Three electrons on a ring with a lattice of four wells

Three electrons (ħ = m = 1) move in the continuum on a ring of circumference 16, with −8 ≤ x ≤ 8, in the potential v(x) = −0.2 cos(πx/2). They have the softened Coulomb repulsion w(r) = 2/√(r² + 0.25) along the chord r = (16/π)|sin(πΔx/16)|. E is the lowest doublet without flux. What does a flux Φ of half a quantum do?

Bounds, including those on w and one-electron levels, are rounded outwards (lower ones down, upper ones up). Gaps come from the printed numbers.

The lowest one-electron levels are:
Φ | orbital | free wavenumber | energy to first order in v | certified at least
0 | 1 | 0 | 0 + 0 | −0.017
0 | 2, 3 | ±(1/8)π | 0.077 + 0 ± 0 | 0.056, 0.056
0 | 4, 5 | ±(1/4)π | 0.308 + 0 ± 0.100 | 0.204, 0.404
½ | 1, 2 | ±(1/16)π | 0.019 + 0 ± 0 | 0.002, 0.002
½ | 3, 4 | ±(3/16)π | 0.173 + 0 ± 0 | 0.139, 0.139
Dropping w gives E ≥ −2 × 0.017 + 0.056 = 0.022, and w ≥ w(16/π) ≥ 0.390 for each of three pairs raises that to 1.192.

A preliminary trial state gives E ≤ 1.67. Bazley's inequality w ≥ P[P(w + c)⁻¹P]⁻¹P − c holds for any projection P and shift c > 0. If P keeps the orbital products with energy under the cutoff 1.67 + 3c, all others stay at or above 1.67, and a finite matrix gives the bound. Projected singly, the pairs in the orbitals (1,1,2), even or odd under exchange, would trade means for harmonic means:
pair | number | ⟨w⟩ | 1/⟨1/(w + 0.1)⟩ − 0.1
(1,1) even | 1 | 0.932 | 0.624
(1,2) odd | 1.5 | 0.935 − 0.443 ≈ 0.492 | 0.463
(1,2) even | 0.5 | 0.935 + 0.443 ≈ 1.378 | 0.914
First order is about 0.022 + 0.932 + 1.5 × 0.492 + 0.5 × 1.378 ≈ 2.381. The cutoff 1.97 keeps 168 doublets and gives 1.659.

Rayleigh–Ritz gives upper bounds, and gaps are relative to w's effect, 1.64.
c | cutoff | states | lower | upper | gap | time
0.1 | 1.97 | 168 | 1.65949 | 1.66010 | 0.037% | 50 ms
0.7 | 3.77 | 462 | 1.65973 | 1.65987 | 0.0085% | 0.13 s
2 | 7.67 | 1376 | 1.659801 | 1.659823 | 0.0013% | 1.1 s
So 1.659801 ≤ E ≤ 1.659823.

The same method encloses the other states.
state | bound without w | main orbitals and weight | lower | upper | minus E
lowest quartet at Φ = 0 | 0.095 | degenerate | 1.638550 | 1.638566 | [−0.021273, −0.021235]
lowest doublet at Φ = ½ | 0.006 | degenerate | 1.642825 | 1.642847 | [−0.016998, −0.016954]
lowest quartet at Φ = ½ | 0.143 | degenerate | 1.689021 | 1.689037 | [0.029198, 0.029236]
The flux raises the ground state by between 0.004259 and 0.004297. The ground state is a quartet at Φ = 0 and a doublet at Φ = ½.

Other repulsions give:
w | ground state at Φ = 0 | at Φ = ½ | shift
0.2/√(r² + 0.25) | doublet [0.23379, 0.23394] | doublet [0.21666, 0.21681] | [−0.01728, −0.01698]
0.5/√(r² + 0.25) | quartet [0.49389, 0.49394] | doublet [0.48007, 0.48050] | [−0.01387, −0.01339]
1/√(r² + 0.25) | quartet [0.88154, 0.88161] | doublet [0.88035, 0.88064] | [−0.00126, −0.00090]
3/√(r² + 0.25) | quartet [2.38065, 2.38067] | doublet [2.38601, 2.38606] | [0.00534, 0.00541]